The best order of 4 unequal ions in a linear harmonic trap

4 classical particles move on the x axis: 1 of kind A (charge q = 1, trap energy 0.5x²), 1 of kind B (charge q = 2, trap energy x²), 1 of kind C (charge q = 3, trap energy 1.5x²) and 1 of kind D (charge q = 9, trap energy 4.5x²). A pair at distance r adds qq′/r. Find the order in the ground state, and enclose its energy E₀.

Bounds, including the cost of other orders, are rounded outwards (lower ones down, upper ones up), and the closest rival's energy down and its slack up. Percentages come from the printed bounds.

Clusters first. Write each trap energy as kx²/2. The k total 15, so Lagrange's identity bounds the trap energy below by Σ_pairs kk′r²/30, and each pair can be minimized alone.
pair | number | energy | best r | minimum
AB | 1 | (1/15)r² + 2/r | 2.466 | 1.2164
AC | 1 | (1/10)r² + 3/r | 2.466 | 1.8247
AD | 1 | (3/10)r² + 9/r | 2.466 | 5.4740
BC | 1 | (1/5)r² + 6/r | 2.466 | 3.6493
BD | 1 | (3/5)r² + 18/r | 2.466 | 10.9480
CD | 1 | (9/10)r² + 27/r | 2.466 | 16.4219
So E₀ ≥ 39.53. The sum of a triple's three such pair energies has the minimum (certified as below) ACB 7.242 (×1), ADB 18.335 (×1), ADC 24.722 (×1), BDC 32.934 (×1). Each pair lies in 2 triples, and dividing the total by 2 gives E₀ ≥ 41.61.

In a fixed order each pair energy is convex in x′ − x, so it lies above its tangent at trial positions, a constant force qq′/r². The particles then decouple. With G the net force on one from the others, minimizing kx²/2 − Gx gives E ≥ E_trial − Σ (kx − G)²/(2k) for that whole order. Take ACDB at −2.9, −1.67, 0.35, 2.39. For each later particle, a row gives the distance, the pair energy and the force on that particle.
A₁ | 1.23, 2.439024, 1.983 | 3.25, 2.769231, 0.852 | 5.29, 0.378072, 0.071
C₂ | 2.02, 13.366337, 6.617 | 4.06, 1.477833, 0.364
D₃ | 2.04, 8.823529, 4.325
particle | G | kx | slack
A₁ | −2.906 | −2.9 | 1.8×10⁻⁵
C₂ | −4.998 | −5.01 | 2.4×10⁻⁵
D₃ | 3.144 | 3.15 | 2.0×10⁻⁶
B₄ | 4.76 | 4.78 | 0.00010
The rows' pair energies sum to 5.586327 + 14.84417 + 8.823529, and the trap adds 14.651700. The minimum for ACDB is therefore in [43.90558, 43.90573].

trial for ACDB | lower | upper | gap/E₀
equal spacing 1.8 from −3.2, matched to the equilibrium | 40.7 | 44.9 | 9.6%
equilibrium rounded to 0.1 | 43.858 | 43.930 | 0.16%
equilibrium rounded to 0.01 | 43.90558 | 43.90573 | 0.00034%
equilibrium rounded to 0.001 | 43.9056768 | 43.9056824 | 1.3×10⁻⁵%
Measured from the final upper bound, the cluster bounds leave 10% and 5.2%.

The closest rival, ABDC, taken at −2.92, −1.86, 0.02, 2.15, has the unbalanced forces −0.018, 0.034, 0.003, −0.009, so it can't go below its energy less its slack, 43.9448 − 0.0005 = 43.9443. Certifying all 12 orders (up to reflection) at their equilibria, in interval arithmetic, took 0.01 s.
rank | order | spacings | E, at least
1 | ACDB | 1.23, 2.02, 2.04 | 43.9056811
2 | ABDC | 1.06, 1.88, 2.13 | 43.9447
3 | BADC | 0.97, 1.61, 2.13 | 44.133
4 | BDAC | 2.03, 1.56, 1.07 | 44.295
5 | ADCB | 1.95, 1.96, 1.32 | 44.327
6 | ADBC | 1.94, 1.76, 1.25 | 44.600
7 | ABCD | 1.02, 1.20, 1.92 | 45.46
8 | ACBD | 1.19, 1.17, 1.73 | 45.58
9 | BACD | 0.90, 0.97, 1.91 | 45.73
10 | BCAD | 1.29, 0.96, 1.49 | 45.76
11 | CBAD | 1.20, 0.81, 1.47 | 46.13
12 | CABD | 0.98, 0.80, 1.70 | 46.15
The first equilibrium's energy is at most 43.9056812. So 43.9056811 ≤ E₀ ≤ 43.9056812, and the ground state is ACDB. Any inequivalent order costs at least 0.039 more, about 0.089% of E₀.